Smearing bounds for a quantum plasma of three species

Point charges Z fill space on a rigid background of charge density −3/(4πr_s³), with Coulomb forces, in Hartree units. We bound the ground-state energy per particle, ε, at r_s = 0.1, 0.2, 1.5 and 20.

Species | Fixed share | Z | Mass | Statistics
A | 0.4 | 1 | 1 | Fermi, four flavours
B | 0.2 | 2 | 2 | Fermi, one flavour
C | 0.4 | 4 | 4 | Fermi, four flavours

Bounds are rounded outwards (lower ones down, upper ones up) unless marked ≈ or "about", and each species' trial energy is rounded up. Gaps come from the printed numbers.

Following Lieb and Narnhofer, smear each charge over a radius R, with a share Q(y) of it within yR. By Newton's theorem that lowers the repulsion, and with the self-energies Z²α/R added the electrostatic energy is positive. Here α = (1 + ∫₀¹Q²/y² dy)/2. The background costs ZβR²/(2r_s³) more, with β = ∫₀¹y² dQ. The best R = r_s∛(Zα/β) bounds the potential energy by −cZ^(5/3)/r_s, where c = (3/2)∛(α²β).

(a) The density ∝ (1 + 5y³)(1 − y²)/y² has Q = (12/13)y − (4/13)y³ + (15/13)y⁴ − (10/13)y⁶, so Q²/y² = 144/169 − (96/169)y² + (360/169)y³ + (16/169)y⁴ − (360/169)y⁵ + (225/169)y⁶ + (80/169)y⁷ − (300/169)y⁸ + (100/169)y¹⁰. Then 2α = 1 + 144/169 − 32/169 + 90/169 + 16/845 − 60/169 + 225/1183 + 10/169 − 100/507 + 100/1859 = 383576/195195, and β = 4/13 − 12/65 + 10/13 − 15/26 = 41/130. So ∛(α/β) = 1.461 and c ≤ 1.0092.

(b) The density ∝ y(1 + 4y²)(1 − y²)² has Q = (30/13)y⁴ + (40/13)y⁶ − (105/13)y⁸ + (48/13)y¹⁰, so Q²/y² = (900/169)y⁶ + (2400/169)y⁸ − (4700/169)y¹⁰ − (5520/169)y¹² + (14865/169)y¹⁴ − (10080/169)y¹⁶ + (2304/169)y¹⁸. Then 2α = 1 + 900/1183 + 800/507 − 4700/1859 − 5520/2197 + 991/169 − 10080/2873 + 2304/3211 = 224714624/163924761, and β = 20/13 + 30/13 − 84/13 + 40/13 = 6/13. So ∛(α/β) = 1.141 and c ≤ 0.9012.

(c) The density ∝ (1 + 3y²)(1 − y⁴) has Q = (35/48)y³ + (21/16)y⁵ − (5/16)y⁷ − (35/48)y⁹, so Q²/y² = (1225/2304)y⁴ + (245/128)y⁶ + (973/768)y⁸ − (1085/576)y¹⁰ − (465/256)y¹² + (175/384)y¹⁴ + (1225/2304)y¹⁶. Then 2α = 1 + 245/2304 + 35/128 + 973/6912 − 1085/6336 − 465/3328 + 35/1152 + 1225/39168 = 83440/65637, and β = 7/16 + 15/16 − 35/144 − 105/176 = 53/99. So ∛(α/β) = 1.059 and c ≤ 0.9004.

The uniform ball has α = β = 3/5 and c = 9/10, the best of these. Here ⟨Z^(5/3)⟩ = 0.4 + 0.2 × 3.1748 + 0.4 × 10.079 = 5.0666, which one radius for all would raise to ∛(⟨Z²⟩²⟨Z⟩) = ∛(7.6² × 2.4) = 5.1754. Ideal Fermi seas bound the kinetic energy by (0.4 × 0.21081 + 0.2 × 0.16732 + 0.4 × 0.052702)/r_s² ≈ 0.13887/r_s². From above, fermions take the best of a Fermi sea, a polarized one and a polarized determinant of Gaussians on a bcc lattice. The species are either mixed but independent, or apart in neutral domains, and the table has each one's energy per particle.

r_s | 0.1 | 0.2 | 1.5 | 20
ε ≥, uniform balls of one radius | −32.70 | −19.82 | −3.044 | −0.2326
ε ≥, (a) | −37.25 | −22.10 | −3.348 | −0.2554
ε ≥, (b) | −31.78 | −19.36 | −2.983 | −0.2280
ε ≥, (c) | −31.74 | −19.34 | −2.980 | −0.2278
ε ≥, uniform balls with R ∝ ∛Z | −31.72 | −19.33 | −2.979 | −0.2277
A mixed | 19.08 (sea) | 4.27 (sea) | −0.039 (sea) | −0.0177 (crystal)
B mixed | 6.65 (sea) | −0.85 (sea) | −0.710 (crystal) | −0.0714 (crystal)
C mixed | −40.45 (crystal) | −25.78 (crystal) | −4.591 (crystal) | −0.3807 (crystal)
ε ≤, mixed | −7.21 | −8.77 | −1.994 | −0.1736
A apart | 65.98 (sea) | 15.59 (sea) | 0.067 (sea) | −0.0280 (crystal)
B apart | 36.93 (sea) | 4.65 (sea) | −1.084 (crystal) | −0.1254 (crystal)
C apart | −43.26 (crystal) | −28.41 (crystal) | −5.201 (crystal) | −0.4347 (crystal)
ε ≤, apart | 16.48 | −4.19 | −2.270 | −0.2101
best gap/(0.9⟨Z^(5/3)⟩/r_s) | 54% | 46% | 23% | 7.7%

With each species in its own neutral domain, the kinetic bound becomes about 0.41655/r_s², so ε ≥ −3.95 at r_s = 0.1. That exceeds the upper bound, so there they don't separate in that way.